Heat-bath dynamics of sequences of 4 letters with forbidden neighbours

Each site of an infinite chain holds one of a, b, c, d. There may be no string bb, cb, cc or da. All allowed configurations have equal weight. At rate 1 each site is redrawn given all the others. Bound the generator's gap Δ in equilibrium.

All bounds are rounded outwards (lower ones down, upper ones up). The percentage width comes from the printed bounds, as does the percentage after “at least”, which is rounded down.

Minus the generator is H = Σhᵢ, with projectors hᵢ = 1 − (conditional average over site i). In each context, with a dot for that site, the odds of a:b:c:d are
1:1:1:0 in a·a
1:0:0:1 in a·b b·b b·c c·b c·c c·d
1:1:0:1 in a·c
1:1:1:1 in a·d
1:0:1:0 in b·a
1:0:1:1 in b·d
0:1:1:0 in d·a
0:1:0:1 in d·c
0:1:1:1 in d·d
Elsewhere its value is forced.
The moves connect all fillings of 2 or more sites, so only constants are invariant.

Path coupling gives Δ ≥ κ if a one-site difference between two copies always heals faster, by κ, than it spreads. The same update rule extends to forbidden configurations, so the copies may pass through those. The difference heals at rate 1, and spreads at the total variation by which it shifts a neighbour's law. When the site beyond is a, b, c, d, that is:
difference | left | right | worst total
a/b | 2/3, 1/2, 1/2, 1 | 1/3, 0, 1/3, 1/4 | 4/3
a/c | 1/3, 1/2, 1/2, 1/2 | 2/3, 0, 1/3, 1/2 | 7/6
a/d | 1/4, 1/3, 1/2, 1/3 | 1/3, 1/2, 1/3, 1/4 | 1
b/c | 1/3, 0, 0, 1/2 | 1/2, 0, 0, 1/3 | 1
b/d | 1/2, 1/3, 0, 2/3 | 1/2, 1/2, 1/2, 1/3 | 7/6
c/d | 1/4, 1/3, 0, 1/3 | 1, 1/2, 1/2, 2/3 | 4/3
So κ = 1 − 4/3 = −1/3, which fails.

On 2 free sites (in parentheses) between fixed ones, the slowest blocks of H are
a(aa,ab,ac,ba,bc,ca,db,dc)a (and 1 more with this spectrum): [[8,−2,−2,−2,0,−2,0,0], [−2,7,−2,0,0,0,−3,0], [−2,−2,8,0,−2,0,0,−2], [−2,0,0,7,−3,−2,0,0], [0,0,−2,−3,7,0,0,−2], [−2,0,0,−2,0,4,0,0], [0,−3,0,0,0,0,6,−3], [0,0,−2,0,−2,0,−3,7]]/6, characteristic polynomial x(x − 1)(x − 2)²(36x⁴ − 144x³ + 199x² − 110x + 20), eigenvalues 0, 0.365, 0.738, 1, 1.26, …
b(aa,ab,ac,ca,db,dc)a (and 1 more with this spectrum): [[7,−2,−2,−3,0,0], [−2,7,−2,0,−3,0], [−2,−2,7,0,0,−3], [−3,0,0,3,0,0], [0,−3,0,0,6,−3], [0,0,−3,0,−3,6]]/6, characteristic polynomial x(x − 1)²(x − 2)(2x² − 4x + 1), eigenvalues 0, (2 − √2)/2, 1 (×2), (2 + √2)/2, 2
d(ba,bc,ca,db,dc)a: [[2,−1,−1,0,0], [−1,2,0,0,−1], [−1,0,1,0,0], [0,0,0,1,−1], [0,−1,0,−1,2]]/2, characteristic polynomial x(4x² − 6x + 1)(4x² − 10x + 5), eigenvalues 0, (3 − √5)/4, (5 − √5)/4, (3 + √5)/4, (5 + √5)/4

A short certificate, checked exactly, is M = 0.5{h₁,h₂} + 0.5{h₂,h₃} + {h₁,h₃} + ΣᵢΣ_P aᵢ(P) Pᵢ ≥ 0, where h = ΣP, with one projector P for each context:
context | a₁, a₂, a₃ | 1 − Σa
a·a | 0.12, 0.5, 0.3 | 0.08
a·b | 0.4, 0.4, 0.12 | 0.08
a·c | 0.15, 0.47, 0.3 | 0.08
a·d | 0.23, 0.46, 0.23 | 0.08
b·a | 0.13, 0.52, 0.27 | 0.08
b·b | 0.5, 0.4, 0.02 | 0.08
b·c | 0.4, 0.15, 0.37 | 0.08
b·d | 0.3, 0.47, 0.15 | 0.08
c·b | 0.3, 0.35, 0.27 | 0.08
c·c | 0, 0.4, 0.52 | 0.08
c·d | 0.05, 0.45, 0.42 | 0.08
d·a | 0.25, 0.4, 0.27 | 0.08
d·c | 0.27, 0.52, 0.13 | 0.08
d·d | 0.29, 0.5, 0.13 | 0.08
The anticommutators have total weight 1 at each distance up to 2, as in H², and farther terms commute and have products ≥ 0. So the translates of M add up to at most H² − 0.08H, and Δ ≥ 0.08.

The transfer matrix on a, b, c, d is [[1,1,1,1], [1,0,1,1], [1,0,0,1], [0,1,1,1]]. From x⁴ − 2x³ − 3x² + 1 = 0 its top eigenvalue is 2.971, with left vector (1, 0.8438, 1.128, 1.507) and right (1, 0.7482, 0.5598, 0.6635). Unrounded, these give P(aa) = 0.10315, P(ab) = 0.07718, P(ac) = 0.05774, P(ad) = 0.06844, P(ba) = 0.08703, P(bc) = 0.04872, P(bd) = 0.05774, P(ca) = 0.11632, P(cd) = 0.07718, P(db) = 0.11632, P(dc) = 0.08703, P(dd) = 0.10315.

Upper bounds. A test function Σₓe^(ikx)uₓ gives Δ ≤ f/S, its Dirichlet form over its variance, per site. Below, [w] is 1 where the string w occurs and 0 elsewhere. For u = [a] − [b] at k = π, f sums probability × rate × |change|² over one direction of each move that contributes: a(b→a)a 0.03471 × 1/3 × 4; a(b→a)c 0.01943 × 1/3 × 4; a(b→a)d 0.02303 × 1/4 × 4; a(c→a)a 0.03471 × 1/3 × 1; a(c→a)d 0.02303 × 1/4 × 1; a(c→b)a 0.03471 × 1/3 × 1; a(c→b)d 0.02303 × 1/4 × 1; a(d→a)b 0.02597 × 1/2 × 1; a(d→a)c 0.01943 × 1/3 × 1; a(d→a)d 0.02303 × 1/4 × 1; a(d→b)c 0.01943 × 1/3 × 1; a(d→b)d 0.02303 × 1/4 × 1; b(c→a)a 0.02929 × 1/2 × 1; b(c→a)d 0.01943 × 1/3 × 1; b(d→a)b 0.02191 × 1/2 × 1; b(d→a)c 0.01640 × 1/2 × 1; b(d→a)d 0.01943 × 1/3 × 1; c(d→a) 0.07718 × 1/2 × 1; d(c→b)a 0.05232 × 1/2 × 1; d(c→b)d 0.03471 × 1/3 × 1; d(d→b)c 0.02929 × 1/2 × 1; d(d→b)d 0.03471 × 1/3 × 1. S is the Fourier sum of the covariances at all distances, and both come from unrounded values. The best few distinct bounds from each length of string, with k the best multiple of π/2 or π/3 for each u:
u | mean | covariance at distance 0, 1, … | k | S | f | Δ ≤
[b] | 0.193 | 0.156, −0.0374, 0.00639 | π | 0.2440 | 0.1173 | 0.481
[a] − [b] | 0.113 | 0.487, −0.0738, 0.0247 | π | 0.690 | 0.317 | 0.460
[a] − [c] | 0.113 | 0.487, −0.0837, 0.0378 | π | 0.748 | 0.346 | 0.463
[a] − [d] | 0 | 0.613, 0.138, 0.0115 | 0 | 0.924 | 0.482 | 0.522
[ba] | 0.0870 | 0.0795, −0.00757, 0.00228 | π | 0.1017 | 0.09606 | 0.945
[ca] | 0.116 | 0.103, −0.0135, −0.000357 | π | 0.1293 | 0.1025 | 0.793
Optimizing u on 2, 3, 4, 5 sites (8, 24, 71, 211 parameters, 0.2 s) gives Δ ≤ 0.231, 0.21405, 0.21375, 0.21373 at k = π.

Lower bounds. Let εₘ be the least nonzero level of m consecutive terms with the worst fixed boundary. Terms more than 1 apart commute, so their products are ≥ 0, and ‖h‖ ≤ 1. Squaring the block and adding its translates, as Knabe did, then gives Δ ≥ (mεₘ − 1)/(m − 1). Gosset and Mozgunov's weights j(m + 1 − j) on the terms give (35/32)(ε₅ − 1/7) at m = 5. More flexibly, a semidefinite program makes Σᵢⱼhᵢhⱼ/(m − |i − j|) − γΣhᵢ/m + Y⊗1 − 1⊗Y ≥ 0 on the block, where Y acts on the excited states of m − 1 terms, within each class of strings that they connect. Over all translates Y cancels and only distant products are missing, so H² ≥ γH and Δ ≥ γ.
m | largest matrix | εₘ ≥ | that boundary | Knabe | Gosset–Mozgunov | unknowns in Y | γ | seconds
2 | 12 | 0.1909 | d…a | none | none | 27 | fails (≈ −0.24) | 0.05
3 | 36 | 0.1952 | d…a | none | none | 340 | 0.194 | 0.3
4 | 107 | 0.2043 | d…a | none | 0.00511 | 3312 | 0.21345 | 11
5 | 318 | 0.2057 | d…a | 0.00712 | 0.0687 | – | not run | 0.4

What mattered at m = 3. Each version of that inequality is limited by a worst block state (uncertified), whose products at distance 0, 1, … add up to about the best γ, in units of its energy. With Y = 0 it has 23, 54, 23% of its energy on successive terms, whereas Y forces equal shares.
version | % of its energy in the leading contexts | products by distance | γ
Y = 0 | b·a: 38, d·c: 38, a·a: 9, d·d: 9, the rest: 6 | 1.000, −1.227, 0.081 | none
no products beyond distance 1 | b·a: 17, d·c: 17, a·a: 17, d·d: 17, the rest: 32 | 1.0000, −0.9682 | 0.0318
full | b·a: 18.6, d·c: 18.6, a·a: 15.9, d·d: 15.9, the rest: 31.0 | 1.000, −0.854, 0.049 | 0.194

So 0.21345 ≤ Δ ≤ 0.21373, a width of 0.13% of the upper bound. The level ε₅ ≤ 0.2058, with 12, 26, 24, 26, 12% of its energy on successive terms, lies at least 3.5% below Δ: the ends put it inside the bulk gap.